Three-spin clusters in a Heisenberg magnet on a square with a triangular roof

Site i has spin sᵢ and spin vector Sᵢ (ħ = 1). Enclose the lowest eigenvalue E₀ of
  (a) H = 3S₁·S₂ + 3S₁·S₄ + 3S₁·S₅ + 2S₂·S₃ + 2S₂·S₅ + 2S₃·S₄, with all spins 1/2
  (b) H = S₁·S₂ + 2S₁·S₄ + S₁·S₅ + 2S₂·S₃ + S₂·S₅ + 2S₃·S₄, with all spins 1/2
  (c) H = 4S₁·S₂ + 2S₁·S₄ + 3S₁·S₅ + 2S₂·S₃ + 4S₂·S₅ + 2S₃·S₄, with all spins 1/2

Bounds are rounded outwards (lower ones down, upper ones up). Percentages come from the rounded numbers as printed.

(a) Giving each term its own lowest eigenvalue, E₀ ≥ −45/4. On the doublets of three spins ½, the swaps 2Sᵢ·Sⱼ + ½ act as reflections in mirrors 60° apart. So a cluster with couplings u, v, w has the levels −(u + v + w)/4 ± R/2, with R² = u² + v² + w² − uv − uw − vw, and a quartet at (u + v + w)/4. Split H into these parts:
  S₁·S₂ + (4/3)S₂·S₃ has R² = 1 + 16/9 − 4/3 = 13/9, minimum −7/12 − √13/6
  2S₁·S₂ + 2S₁·S₅ + 2S₂·S₅ has R² = 4 + 4 + 4 − 4 − 4 − 4 = 0, minimum −3/2
  2S₁·S₄ + (3/2)S₃·S₄ has R² = 4 + 9/4 − 3 = 13/4, minimum −7/8 − √13/4
  S₁·S₄ + S₁·S₅ has R² = 1 + 1 − 1 = 1, minimum −1
  (2/3)S₂·S₃ + (1/2)S₃·S₄ has R² = 4/9 + 1/4 − 1/3 = 13/36, minimum −7/24 − √13/12
The shared terms add up: 1 + 2 = 3 for S₁·S₂; 4/3 + 2/3 = 2 for S₂·S₃; 2 + 1 = 3 for S₁·S₅, S₁·S₄; 3/2 + 1/2 = 2 for S₃·S₄. So E₀ ≥ −17/4 − √13/2 ≥ −6.0528.

For an upper bound, take 3a − 3b − 2c, where a = (1,2)(3,4), b = (1,4)(2,3), c = (1,5)(2,3) are products of singlets (↑↓ − ↓↑)/√2, with the free spin up. Between two of them, Sᵢ·Sⱼ is −3/4 or 3/4 times the overlap if their bonds link i to j in an odd or even number of steps, and otherwise 0. So
  ⟨a|H|a⟩ = (3/4)(−3 − 2) = −15/4
  ⟨a|b⟩ = −1/2, ⟨a|H|b⟩ = (−3/8)(−3 − 3 − 2 − 2) = 15/4
  ⟨a|c⟩ = −1/4, ⟨a|H|c⟩ = (−3/16)(−3 − 3 − 3 − 2 + 2 − 2) = 33/16
  ⟨b|H|b⟩ = (3/4)(−3 − 2) = −15/4
  ⟨b|c⟩ = 1/2, ⟨b|H|c⟩ = (3/8)(−3 − 3 − 2) = −3
  ⟨c|H|c⟩ = (3/4)(−3 − 2) = −15/4
and ⟨H⟩ = [9·(−15/4) − 18·(15/4) − 12·(33/16) + 9·(−15/4) + 12·(−3) + 4·(−15/4)]/[9 − 18·(−1/2) − 12·(−1/4) + 9 + 12·(1/2) + 4] = −843/160 ≤ −5.2687.

Hence −6.0528 ≤ E₀ ≤ −5.2687, a gap of 15% of the trial energy's depth below the spectrum's mean (at 0). Numerically (uncertified) E₀ ≈ −5.2896, so the lower bound has 97% of the slack.

(b) Term by term, E₀ ≥ −27/4. Split H into these parts:
  S₁·S₂ + S₁·S₅ + S₂·S₅ has R² = 1 + 1 + 1 − 1 − 1 − 1 = 0, minimum −3/4
  2S₁·S₄ + S₃·S₄ has R² = 4 + 1 − 2 = 3, minimum −3/4 − √3/2
  2S₂·S₃ + S₃·S₄ has R² = 3, minimum −3/4 − √3/2
Here 1 + 1 = 2 for S₃·S₄. So E₀ ≥ −9/4 − √3 ≥ −3.9821.

For an upper bound, take −2a + 3b, where a = (1,2)(3,4), b = (1,4)(2,3). So
  ⟨a|H|a⟩ = (3/4)(−1 − 2) = −9/4
  ⟨a|b⟩ = −1/2, ⟨a|H|b⟩ = (−3/8)(−1 − 2 − 2 − 2) = 21/8
  ⟨b|H|b⟩ = (3/4)(−2 − 2) = −3
and ⟨H⟩ = [4·(−9/4) − 12·(21/8) + 9·(−3)]/[4 − 12·(−1/2) + 9] = −135/38 ≤ −3.5526.

Hence −3.9821 ≤ E₀ ≤ −3.5526, a gap of 12% of the trial energy's depth below the spectrum's mean (at 0). Numerically E₀ ≈ −3.6177, so the lower bound has 85% of the slack.

(c) Term by term, E₀ ≥ −51/4. Split H into these parts:
  S₁·S₂ + S₂·S₃ has R² = 1, minimum −1
  3S₁·S₂ + 3S₁·S₅ + 3S₂·S₅ has R² = 9 + 9 + 9 − 9 − 9 − 9 = 0, minimum −9/4
  2S₁·S₄ + 2S₃·S₄ has R² = 4 + 4 − 4 = 4, minimum −2
  S₂·S₃ + S₂·S₅ has R² = 1, minimum −1
Here 1 + 3 = 4 for S₁·S₂; 1 + 1 = 2 for S₂·S₃; 3 + 1 = 4 for S₂·S₅. So E₀ ≥ −25/4 = −6.25.

For an upper bound, take 3a − 3b + c, where a = (1,2)(3,4), b = (1,4)(2,5), c = (1,3)(4,5). So
  ⟨a|H|a⟩ = (3/4)(−4 − 2) = −9/2
  ⟨a|b⟩ = −1/4, ⟨a|H|b⟩ = (−3/16)(−4 − 2 + 3 − 2 − 4 − 2) = 33/16
  ⟨a|c⟩ = −1/4, ⟨a|H|c⟩ = (−3/16)(−4 + 2 − 3 + 2 + 4 − 2) = 3/16
  ⟨b|H|b⟩ = (3/4)(−2 − 4) = −9/2
  ⟨b|c⟩ = 1/4, ⟨b|H|c⟩ = (3/16)(−4 − 2 + 3 + 2 − 4 + 2) = −9/16
  ⟨c|H|c⟩ = (3/4)(0) = 0
and ⟨H⟩ = [9·(−9/2) − 18·(33/16) + 6·(3/16) + 9·(−9/2) − 6·(−9/16)]/[9 − 18·(−1/4) + 6·(−1/4) + 9 − 6·(1/4) + 1] = −909/164 ≤ −5.5426.

Hence −6.25 ≤ E₀ ≤ −5.5426, a gap of 13% of the trial energy's depth below the spectrum's mean (at 0). Numerically E₀ ≈ −5.5529, so the lower bound has 99% of the slack.